4 + 3 unequal charges on the sphere S² with the Yukawa repulsion exp(−2r)/r

7 classical particles lie on the unit sphere in ℝ³: 4 of kind A with charge q = 1 and 3 of kind B with charge q = 3. A pair at chord distance r has the energy qq′ times exp(−2r)/r. Enclose the lowest total energy E₀.

Bounds are rounded outwards (lower ones down, upper ones up). Unless stated otherwise, gaps come from the printed bounds.

Write exp(−2r)/r as f(t), with t = x·y = 1 − r²/2. The zonal polynomials of S² are P₁ = t, P₂ = (3t² − 1)/2, P₃ = (5t³ − 3t)/2, P₄ = (35t⁴ − 30t² + 3)/8, … By the addition theorem, Σ_ij z_i z_j P_k(t_ij) ≥ 0 for any weights z.

First take z = q. Then any h = Σ c_k P_k ≤ f with c₁, c₂, … ≥ 0 gives E₀ ≥ [169c₀ − 31h(1)]/2, as Σq = 13 and Σq² = 31. That is the Delsarte–Yudin problem for M = 169/31 ≈ 5.452 equal particles. If their low multipoles vanished, a particle's partners would have Σ t^j = M⟨t^j⟩ − 1, with the uniform average ⟨t^j⟩, that is −1, 0.8172, −1, … The best h of degree m touches f at the nodes t of their Gauss or Radau rule, with weights w, and proves 15.5 Σ w f. The table uses the unrounded t and w.
m | t (w) | f(t) | lower bound
1 | −0.225 (4.45) | 0.02793 | 1.927
2 | −1 (0.81), −0.053 (3.64) | 0.009158, 0.03783 | 2.251

A single h touches f at the same t for all pairs, whatever their charges. Instead give pairs of the kinds a and b their own h_ab = c_ab + Σ G_k[a, b] P_k ≤ f. If the matrices G_k are positive semidefinite, each multipole term T_k = ½ Σ_ij q_i q_j G_k[a_i, a_j] P_k(t_ij) is nonnegative, and E is a constant plus Σ_pairs qq′(f − h_ab) + Σ T_k. A certificate of degree 3, checked in interval arithmetic, is
h_AA = 0.089023 + 0.16059 P₁ + 0.11847 P₂ + 0.04709 P₃
h_AB = 0.069595 + 0.10381 P₁ + 0.05605 P₂ + 0.01268 P₃
h_BB = 0.053159 + 0.06711 P₁ + 0.02652 P₂ + 0.00342 P₃
The G_k pass an exact positivity test, with determinants 6.8×10⁻⁷, 2.2×10⁻⁷, 2.7×10⁻⁷. The constant is qq′c_ab for each pair, less ½q² Σ_k G_k[a, a] for each particle:
E₀ ≥ 6 × 0.089023 + 36 × 0.069595 + 27 × 0.053159 − 2 × 0.32615 − 13.5 × 0.09705 = 2.512376.

Semidefinite programs give the best certificates. The middle columns are the dual optimum's nearest shell with at least 0.05 partners, as t (partners), and are uncertified.
degree | A around A | A around B | B around B | lower bound | seconds
1 | −0.002 (3) | −0.162 (4) | −0.341 (2) | 1.992 | 0.09
2 | 0.3 (2.68) | 0.051 (2.88) | −0.258 (2) | 2.430 | 0.1
3 | 0.437 (1.39) | 0.082 (3.41) | −0.284 (1.62) | 2.5125 | 0.2
4 | 0.405 (1.18) | 0.095 (3.57) | −0.244 (1.32) | 2.5199 | 0.2
7 | 0.398 (1.23) | 0.096 (3.53) | −0.221 (1.27) | 2.5232 | 0.4
14 | 0.398 (1.23) | 0.096 (3.53) | −0.221 (1.27) | 2.5232 | 0.8

The best of 800 numerical descents (point group C2v) has its nearest pairs in these ranges (up to four in a row).
pairs | t (partners) | energy of all such pairs
A around A | 0.43 to 0.38 (1.5), −0.67 (1), −0.96 (0.5) | 0.3568
A around B | 0.14 to 0.12 (2), −0.02 (1.33), −0.83 (0.67) | 1.5196
B around B | −0.14 (1.33), −0.96 (0.67) | 0.6669
So 2.5232 ≤ E₀ ≤ 2.5433. Relative to the upper bound, the gap is 11% with a single h of degree 2, and with matrices 22% at degree 1, 4.5% at 2, 1.2% at 3, 0.92% at 4, 0.79% at 7 and 0.79% at 14.

From unrounded values, the last gap comes from f − h on AB pairs (26%), T₄ (26%), T₂ (16%), f − h on BB pairs (11%) and other terms, each no larger (21% in all). In the degree-14 certificate, the top eigenvectors of G₁, G₂, …, times the charges, weight a B 1.91, 1.36, 0.65, −0.64 times as much as an A, against the charge ratio 3.